Conditions for an energy difference from 2-RDM bounds: 6 electrons in 7 orbitals of the singlet [C]=BC with its C1–B–C3 angle at 105°

The singlet C₂H₃B (SMILES [C]=BC, with its heavy atoms numbered from the left), with its C1–B–C3 angle set to 105°. Its heavy atoms lie in the xy plane. Bond lengths in Å: C1–B 1.33; B–C3 1.57. We keep 6 electrons in 7 delocalized RHF/cc-pVDZ orbitals, named by their main parts, and freeze the other 14. Filled in the mean field: 1 = σ(B–C3), 2 = sp(C1), 3 = πz(C1–B). Empty: 4 = sp(B) − p(C1), 5 = sp(B) + p(C1) + σ*(B–C3), 6 = πz*(C1–B), 7 = σ*(B–C3).

H = Σ h_pq E_pq + ½ Σ (pq|rs)(E_pq E_rs − δ_qr E_ps), where E_pq = a_p†a_q + b_p†b_q, and a and b annihilate up and down electrons. Our bounds are for this finite model, defined by these rounded integrals, with h_pq = h_qp, (pq|rs) = (qp|rs) = (rs|pq) and all others zero. Repulsion integrals under 15 were replaced by their mean field. All energies are in millihartree.
h11 = −2516, h22 = −2348, h33 = −2246, h44 = −2090, h55 = −2027, h66 = −1937, h77 = −1584, h12 = −4, h14 = 106, h15 = −50, h17 = −89, h24 = −1, h25 = −89, h27 = 22, h36 = −131, h45 = 201, h47 = −64, h57 = 114
(11|11) = 639, (11|22) = 260, (11|33) = 334, (11|44) = 371, (11|55) = 371, (11|66) = 367, (11|77) = 544, (22|22) = 588, (22|33) = 408, (22|44) = 362, (22|55) = 422, (22|66) = 405, (22|77) = 293, (33|33) = 448, (33|44) = 380, (33|55) = 391, (33|66) = 434, (33|77) = 357, (44|44) = 428, (44|55) = 405, (44|66) = 402, (44|77) = 386, (55|55) = 436, (55|66) = 402, (55|77) = 382, (66|66) = 455, (66|77) = 387, (77|77) = 520
(14|14) = 25, (15|15) = 47, (16|16) = 18, (17|17) = 104, (23|23) = 37, (24|24) = 53, (25|25) = 61, (26|26) = 48, (34|34) = 15, (36|36) = 118, (45|45) = 117, (46|46) = 21, (47|47) = 25, (56|56) = 19, (57|57) = 64, (67|67) = 21
(11|12) = −19, (11|15) = −75, (11|24) = −37, (11|36) = −64, (11|45) = 49, (11|57) = 83, (22|12) = 22, (22|14) = −32, (22|15) = 37, (22|24) = 74, (22|25) = 51, (22|27) = −22, (22|36) = 126, (22|45) = −114, (22|47) = 32, (22|57) = −87, (33|14) = −21, (33|15) = 25, (33|17) = 45, (33|25) = 19, (33|36) = 43, (33|45) = −44, (33|57) = −44, (44|15) = 28, (44|17) = 52, (44|45) = 16, (44|57) = −27, (55|15) = 19, (55|25) = 22, (55|36) = 42, (55|45) = −41, (55|47) = 17, (55|57) = −38, (66|15) = 26, (66|17) = 56, (66|36) = 16, (66|57) = −34, (77|15) = −47, (77|24) = −29, (77|36) = −51, (77|45) = 35, (77|57) = 49
(13|67) = −15, (14|36) = −24, (14|45) = 39, (14|57) = 18, (15|17) = 45, (15|57) = −39, (16|67) = 16, (17|36) = −30, (17|45) = 26, (17|57) = −33, (23|26) = 37, (24|25) = −18, (24|36) = 45, (24|45) = −51, (24|47) = 15, (24|57) = −19, (25|27) = −27, (25|36) = 24, (25|45) = −23, (36|45) = −88, (36|47) = 23, (36|57) = −44, (45|47) = −22, (45|57) = 45

Let Δ be the energy of the lowest doublet with 5 electrons less that of the lowest singlet with 6, which is an ionization energy within these orbitals. The difference of two lower bounds only estimates Δ. A rigorous window takes each lower bound against the other state's upper bound, so its width is the sum of the two gaps. Which conditions narrow it? The variational 2-RDM (two-electron reduced density matrix) lower bound, or bootstrap, is a semidefinite program. Its unknowns are the one- and two-body moments (expectation values), and it minimizes ⟨H⟩ under conditions that the true state meets. The moments that it finds, the minimizer, need not be those of any state. They can be taken real, and averaged over spin rotations and the changes of orbitals' signs that leave H unchanged. For an open shell, averaging over rotations makes the program smaller but the bound weaker. We start with the sum rules ⟨N⟩ = 6, ⟨E_pq N⟩ = 6⟨E_pq⟩ and ⟨S²⟩ = 0 for the singlet, or ⟨N⟩ = 5, ⟨E_pq N⟩ = 5⟨E_pq⟩ and ⟨S²⟩ = ¾ for the doublet, and with ⟨O†O⟩ ≥ 0 for every O that removes two electrons (the P condition), adds two (Q) or moves one (G). At each step we try further conditions, going on to larger ones, up to a limit, if none gains much. We shortlist them by their results, and from that list keep for both states the cheapest that narrows the window at least nine tenths as much as the best. Where a cost differs between the states we give the larger.

For orbital 1, say, α1 = a1†a1, β1 = b1†b1, α1′ = 1 − α1, n1 = E11, m1 = 2 − n1, S1 is its spin, and z1, s1 and d1 project on zero, single and double occupation. Numbers are computed in floating point unless they are called proved. Proved bounds are rounded outwards. Unproved energies and gains can be off by 1 in their last digit, as we round them so that they add up. Working uses the printed numbers, an expectation value given without working uses the unrounded moments, and a 0 may be a small number rounded.

The upper bounds come from trial states. Their main configurations are given as the number of electrons in each orbital, with their weights rounded down.
With 6 electrons, the lowest singlet eigenvector is at −8672.754, with 2220000 91.6%, 2200020 1.7%, 2111010 1.2%, 2022000 0.98%, 2020200 0.72%, 2021100 0.59%.
With 5 electrons, the lowest doublet eigenvector is at −8315.690, with 2210000 89.9%, 2111000 1.4%, 2012000 1.3%, 2200010 1.2%, 2101010 1.1%, 2011100 0.90%.
They put Δ at 357.064.

Step 1. P, Q and G leave gaps of 15.234 and 15.290. So the difference of the two lower bounds has an error of −0.056, and the window on Δ has width 30.524.

We look at the singlet. We show a few of the moments, rounded, in units of 10⁻³. We mostly pick ones that differ a lot from the trial state's, or that a test below depends on.
moment | meaning | trial state | minimizer
d6 | πz*(C1–B) doubly occupied | 21 | 31
m3 | holes in πz(C1–B) | 68 | 198
n4 | electrons in orbital 4 | 59 | 181
S3·S4 | spin correlation of πz(C1–B) and orbital 4 | 1 | −54
S3·S6 | spin correlation of πz(C1–B) and πz*(C1–B) | −15 | −19
E54 | an electron from orbital 4 to orbital 5 | −15 | −46
E62² | a pair from sp(C1) to πz*(C1–B) | −72 | −195
Against the trial state, the minimizer changes the terms of H that move no electrons by +33.43. Among the others, it saves most on moving an electron from orbital 4 to orbital 5 (−8.46), then a pair from sp(C1) to πz*(C1–B) (−5.90), then an electron from sp(C1) to orbital 5 (−5.11).
With K = n4 + n5 + n6 + n7 electrons excited, ⟨K(K − 1)⟩/⟨K⟩ would be 1 for double excitations alone. It is 1.05 in the trial state and 1.61 in the minimizer, whose excitations come in larger bunches.

To find the numbered tests, we scan thousands of simple inequalities at the minimizer, and pick a few that it breaks, favouring short ones with a large estimated gain.

(1) X = α3′ + β6 − α6 takes integer values, so X(X − 1) ≥ 0.
⟨½X(X − 1)⟩ = ⟨α6 − α3′α6 + α3′β6 − α6β6⟩ = 37 − 37 + 24 − 31 = −7, which is impossible. The trial state gives 0.

We look at the doublet. The unit is now 10⁻⁴.
moment | meaning | trial state | minimizer
m2 | holes in sp(C1) | 1076 | 1753
z2 | sp(C1) empty | 390 | 608
m1n4 | holes in σ(B–C3) times electrons in orbital 4 | 113 | 439
S2·S3 | spin correlation of sp(C1) and πz(C1–B) | 39 | 358
E63 | an electron from πz(C1–B) to πz*(C1–B) | 1209 | 1146
Against the trial state, the minimizer changes the terms of H that move no electrons by +32.17. Among the others, it saves most on moving an electron from πz(C1–B) to πz*(C1–B) (−6.77), then an electron from orbital 4 to orbital 5 (−5.59), then an electron from σ(B–C3) to orbital 5 (−4.47).

(2) The spin of πz(C1–B) can couple to sp(C1) only while that holds one electron, and S2·S3 is −¾ in a singlet and ¼ in a triplet. So S2·S3 ≤ ¼ s2.
⟨¼ s2 − S2·S3⟩ = ¼(536) − 358 = −224, which is impossible. The trial state gives 35.

(3) X = α4 + α5 + α7 − α1′ takes integer values, so X(X − 1) ≥ 0.
⟨½X(X − 1)⟩ = ⟨α1′ − α1′α4 − α1′α5 − α1′α7 + α4α5 + α4α7 + α5α7⟩ = 230 − 150 − 125 − 74 + 59 + 11 + 15 = −34, which is impossible. The trial state gives 1.4.

Erdahl's T1 condition is ⟨O†O + OO†⟩ ≥ 0 for any sum O of products of three annihilators. The three-body terms cancel. T2 is like T1, but for products of a creator followed by two annihilators. T2′ extends T2 by letting each of its two squares add its own single annihilators, on any of the same orbitals, to O. Braces limit O to some orbitals. Three sets in braces give the orbitals for each of O's three factors. Doublet or quartet limits O to that spin. We can ask that a few orbitals have a positive reduced density matrix, with only the electron numbers and spins that the other orbitals can complete. Its higher moments are new unknowns, shared with any other condition on those orbitals.
A condition's cost is its number of Lagrange multipliers: one for an equation or inequality, and r(r + 1)/2 for each spin block with r rows, which makes 3724 for P, Q and G. Its gain is the rise in the bound when we add it and solve again.
To search for good orbitals for a type of condition, we estimate the gains of many choices for one state, solve with up to three of the most promising, and list the best for that state. Other candidates may just take the orbitals of a numbered test. In all we solve with 27 conditions, and list 13.
condition | cost | singlet's gain | doublet's gain | error | width
(1) alone | 1 | 0.545 | 0.000 | −0.601 | 29.979
(3) alone | 1 | 0.000 | 0.131 | +0.075 | 30.393
density matrix of {3,6} | 15 | 0.548 | 0.003 | −0.601 | 29.973
(2) for every choice of orbitals | 42 | 0.104 | 0.649 | +0.489 | 29.771
T1 on {2}{3,6}{2,4,5,7} | 126 | 1.082 | 1.469 | +0.331 | 27.973
T1 on {2,3,4,6} | 220 | 0.487 | 0.556 | +0.013 | 29.481
T1 on {2,4}{3,6}{4,5,6} | 246 | 1.545 | 1.310 | −0.291 | 27.669
quartet T2 on {1,2,4,5} | 300 | 1.297 | 0.698 | −0.655 | 28.529
T2 on {2,3,6} | 423 | 1.263 | 0.919 | −0.400 | 28.342
T1 on {2,3,4,5,6} | 875 | 3.321 | 2.265 | −1.112 | 24.938
quartet T2 on {1,2,4,5,7} | 1275 | 3.586 | 2.409 | −1.233 | 24.529
T2′ on {2,3,5,6}†{3,6}{2,4,6} | 1695 | 2.072 | 1.853 | −0.275 | 26.599
T1 on {2,5,6}{2,3,4,5}{3,4,5,6,7} | 1901 | 4.171 | 2.700 | −1.527 | 23.653
We keep T1 on {2,5,6}{2,3,4,5}{3,4,5,6,7}, and the gaps become 11.063 and 12.590. The window is narrower, but the two errors cancel less well than before.

Step 2. The doublet has the larger gap.
moment | meaning | trial state | minimizer
m2 | holes in sp(C1) | 1076 | 1685
n4 | electrons in orbital 4 | 718 | 1226
z1 | σ(B–C3) empty | 56 | 115
S1·S4 | spin correlation of σ(B–C3) and orbital 4 | −50 | −134
E54 | an electron from orbital 4 to orbital 5 | −362 | −523

The negative eigenvalues of the whole T1 matrix, over spin orbitals, add up to −1247 in those units, with most weight on products of the orbitals 145 (9%), 147 (9%), 125 (6%) and 224 (6%). Those of T2 add up to −8942, led by 6†26 (3%), 2†15 (3%), 1†14 (3%) and 3†17 (3%).

(4) This tests the amplitude for moving an electron from orbital 4 to orbital 5 with the T2 operators u = b1†a1a4, v = b1†a1a5 and w = b5†a1a5, writing (u,v) for ⟨u†v + vu†⟩.
(u,u) = ⟨α1β1′α4 + α1′β1α4′⟩ = ⟨α1′ − α1′β1′ − α1′α4 + β1′α4⟩ = 219 − 115 − 146 + 56 = 14
(v,v) = ⟨α1β1′α5 + α1′β1α5′⟩ = ⟨α1′ − α1′β1′ − α1′α5 + β1′α5⟩ = 219 − 115 − 114 + 77 = 67
(w,w) = ⟨α1α5β5′ + α1′α5′β5⟩ = ⟨α5 − α1′α5 + α1′β5 − α5β5⟩ = 304 − 114 + 77 − 172 = 95
(u,v) = ⟨−a5†a4α1′ + a5†a4β1′⟩ = −(−50) + 3 = 53
(u,w) = ⟨−a4†b5†b1a5⟩ = 21
(v,w) = ⟨b5†b1α1′ − b5†b1α5⟩ = −60 − (−37) = −23
For O = 3u − 2v − w, (O,O) = 9(14) + 4(67) + 95 − 12(53) − 6(21) + 4(−23) = −365, which is impossible. The trial state gives 305.

We solve with 24 conditions, and list 10.
condition | cost | singlet's gain | doublet's gain | error | width
density matrix of {1,4,5} | 105 | 0.205 | 0.324 | −1.408 | 23.124
T1 on {1,4,5,7} | 220 | 0.496 | 0.263 | −1.760 | 22.894
T2 on {1,4,5} | 423 | 0.082 | 0.245 | −1.364 | 23.326
T1 on {1,4}{1,2,5,7}{2,4,5,7} | 573 | 1.054 | 0.586 | −1.995 | 22.013
T2 on {1,3,6}†{1,6}{3,4,7} | 837 | 0.979 | 0.034 | −2.472 | 22.640
quartet T2 on {1,2,4,5,7} | 1275 | 2.774 | 2.353 | −1.948 | 18.526
T1 on {1,2,4,5,6,7} | 2695 | 2.269 | 1.244 | −2.552 | 20.140
quartet T2 on {1,2,3,4,5,7} | 4095 | 3.715 | 2.661 | −2.581 | 17.277
T1 on {1,2,3}{1,3,4,5,6,7}{2,3,4,5,6,7} | 4774 | 2.652 | 1.256 | −2.923 | 19.745
T2 on {1,2,4,5}†{1,2,4,7}{1,2,5,7} | 5098 | 2.043 | 1.983 | −1.587 | 19.627
We keep quartet T2 on {1,2,3,4,5,7}, and the gaps become 7.348 and 9.929. The window is narrower, but the two errors cancel less well than before.

Step 3. The doublet has the larger gap.
moment | meaning | trial state | minimizer
m2 | holes in sp(C1) | 1076 | 1554
n4 | electrons in orbital 4 | 718 | 1039
s3 | πz(C1–B) singly occupied | 9682 | 9412
E54 | an electron from orbital 4 to orbital 5 | −362 | −456
E63 | an electron from πz(C1–B) to πz*(C1–B) | 1209 | 1094

We solve with 12 conditions, and list 7.
condition | cost | singlet's gain | doublet's gain | error | width
T1 on {3,6}{1,2,3,4,5}{1,2,4,5,6} | 1411 | 0.157 | 0.234 | −2.504 | 16.886
T1 on {1,2,3,4,5,6} | 2695 | 0.208 | 0.641 | −2.148 | 16.428
quartet T2 on {1,3,4,5,6,7} | 4095 | 0.989 | 0.436 | −3.134 | 15.852
quartet T2 on {1,2,3,4,5,6} | 4095 | 0.820 | 0.805 | −2.596 | 15.652
doublet T2 on {1,2,3,4,5,6}†{2,3,4,6}{2,3,4,6} | 4656 | 0.045 | 0.606 | −2.020 | 16.626
T2′ on {2,3,4,5,6,7}†{2,3}{2,3,4,5,6} | 6789 | 0.840 | 3.060 | −0.361 | 13.377
all of T1 | 6958 | 1.961 | 1.918 | −2.624 | 13.398
We keep T2′ on {2,3,4,5,6,7}†{2,3}{2,3,4,5,6}, and the gaps become 6.508 and 6.869.

Step 4. The doublet has the larger gap.
moment | meaning | trial state | minimizer
n4 | electrons in orbital 4 | 718 | 971
s3 | πz(C1–B) singly occupied | 9682 | 9512
S3·S5 | spin correlation of πz(C1–B) and orbital 5 | −11 | −96
E54 | an electron from orbital 4 to orbital 5 | −362 | −424
E41E63 | electrons from σ(B–C3) to orbital 4 and from πz(C1–B) to πz*(C1–B) | 557 | 1067

We solve with 6 conditions, and list 4.
condition | cost | singlet's gain | doublet's gain | error | width
T2 on {1,2,4,5} | 2380 | 0.000 | 0.078 | −0.283 | 13.299
all of T1 | 6958 | 1.639 | 1.584 | −0.416 | 10.154
T2 on {1,2,4,5,7}†{1,2,5,7}{1,2,4,5,7} | 8535 | 0.321 | 0.636 | −0.046 | 12.420
T2 on {1,3,4,5,6,7}†{1,3,5,6}{3,5,6,7} | 11421 | 0.205 | 0.076 | −0.490 | 13.096
We keep all of T1, and the gaps become 4.869 and 5.285. The window is narrower, but the two errors cancel less well than before.

In one more step we find no promising test that differs much from the earlier ones. We solve with 5 conditions, but the one that we would keep narrows the window by only 4%. We stop without it.

For comparison, P, Q and G would leave 6.568 and 9.417 with all of T1 at a cost of 6958, or 0.716 and 1.017 with all of T2′ at a cost of 74781.

For the member of the multiplet with Sz = S, which S₊ annihilates, instead of the average over rotations, P, Q and G alone would cost 10675 and leave an energy gap of 9.019 for the doublet.

For the conditions that we kept, the Lagrange multipliers write H as a constant plus terms with nonnegative expectation values (a sum-of-squares certificate, too long to print). Rounding them and the trial states, checking in exact arithmetic and rounding the result outwards proves −8677.624 ≤ E(singlet) ≤ −8672.754 and −8320.975 ≤ E(doublet) ≤ −8315.689.
So 351.779 ≤ Δ ≤ 361.935.